Quantum free energy of a Mexican hat at T = 1

With ħ and Boltzmann's constant 1, H = (p_x² + p_y²)/2 + V on the whole plane, and V = −2x² − 2y² + (x² + y²)². Bound F = −T ln Z, where Z = tr e^(−H/T).

Bounds are rounded outwards (lower ones down, upper ones up), and the gaps between them come from the printed numbers, unless stated otherwise.

Expanded, V = x⁴ + 2x²y² + y⁴ − 2x² − 2y².

Take a Gaussian state centred at 0 with covariances [3/7, 0; 0, 3/7] in position and [4/3, 0; 0, 4/3] in momentum. By Wick, ⟨x⁴⟩ = 27/49, ⟨x²y²⟩ = 9/49, ⟨y⁴⟩ = 27/49, ⟨x²⟩ = 3/7 and ⟨y²⟩ = 3/7, so ⟨H⟩ = 4/3 + 27/49 + 18/49 + 27/49 − 6/7 − 6/7 = 160/147. The covariances' product has eigenvalues (n + ½)² = 4/7, 4/7, and those Bose occupations give the entropy S = Σ[(n + 1)ln(n + 1) − n ln n] ≈ 1.2700. Any state has ⟨H⟩ − TS ≥ F (Gibbs–Bogoliubov), so F ≤ −0.1815.

Oscillator states |n,m⟩ of frequencies 5/3 and 5/3 have ⟨H⟩ = (27/50)n² + (18/25)nm + (27/50)m² + (8/15)n + (8/15)m + 53/150, whose lowest values are 0.353, 1.427, 1.427, 3.220, 3.580, 3.580. By Peierls's inequality their Boltzmann factors sum to at most Z, so all those with n, m ≤ 17 together give F ≤ −0.2508.

From below, V = (4/5)x² + (4/5)y² − 49/25 + P with P = (x² + y² − 7/5)² ≥ 0. Dropping P lowers every level, and leaves a harmonic well with floor −49/25 and ω² = 8/5, 8/5. The floor plus Σ T ln(2 sinh(ω/2T)), about −1.9600 + 0.3008 + 0.3008, gives F ≥ −1.3584.

Golden–Thompson, tr e^(A+B) ≤ tr e^A e^B, puts F above its classical value: Z ≤ (T/2π) ∫e^(−V/T). The first factor is 0.15915, and interval arithmetic puts the integral at most 13.9471, so F ≥ −0.7974.

Jensen's inequality for paths about their centroid (Feynman–Hibbs) smears V with variance 1/(12T) = 1/12 into x⁴ + 2x²y² + y⁴ − (4/3)x² − (4/3)y² − 5/18. The same formula then bounds Z from below, with an integral of at least 9.4824, so F ≤ −0.4115.

Another split, picked for its gap in a larger basis, is V = 6x² + 6y² − 16 + P with P = (x² + y² − 4)². Now keep P, and let Π project on the harmonic well's states of few quanta. The levels of ΠHΠ bound F from above. Replacing P by the smaller PΠ(ΠPΠ)⁻¹ΠP (Bazley–Fox) bounds it from below, and changes only finitely many harmonic levels, so the rest sum exactly. Gaps are relative to the estimated mean energy above V's minimum, Δ ≈ 1.90.
quanta | states | F ≥ | F ≤ | gap/Δ | time
1 | 3 | −6.856 | 0.949 | 411% | <0.01 s
2 | 6 | −3.975 | 0.201 | 220% | <0.01 s
4 | 15 | −0.640 | −0.330 | 16% | <0.01 s
6 | 28 | −0.4475 | −0.4405 | 0.37% | <0.01 s
8 | 45 | −0.44546 | −0.44460 | 0.045% | 0.01 s
12 | 91 | −0.4453507 | −0.4453416 | 0.00048% | 0.03 s
16 | 153 | −0.4453495 | −0.4453492 | 1.6×10⁻⁵% | 0.06 s
With 28 states the first levels lie in [0.1651, 0.1655], [1.294, 1.303], [1.294, 1.303], [2.874, 2.878], [2.874, 2.878], [3.604, 3.610]. With the first split, 45 states would leave an unrounded gap of 1.7% of Δ. That split's harmonic bound beats the first row's lower bound.

These are the bounds on F over a range of temperatures, with each simple method's parameters chosen anew.
T | harmonic: F ≥ | classical: F ≥ | 153 states | Gaussian: F ≤ | Peierls: F ≤ | Hibbs: F ≤
2 | −3.479 | −2.493 | [−2.242, −2.241] | −1.819 | −1.977 | −2.232
1 | −1.359 | −0.798 | [−0.446, −0.445] | −0.181 | −0.250 | −0.411
1/2 | −0.708 | −0.409 | [0.066, 0.067] | 0.231 | 0.221 | 0.171
1/4 | −0.560 | −0.450 | [0.159, 0.160] | 0.291 | 0.290 | 0.434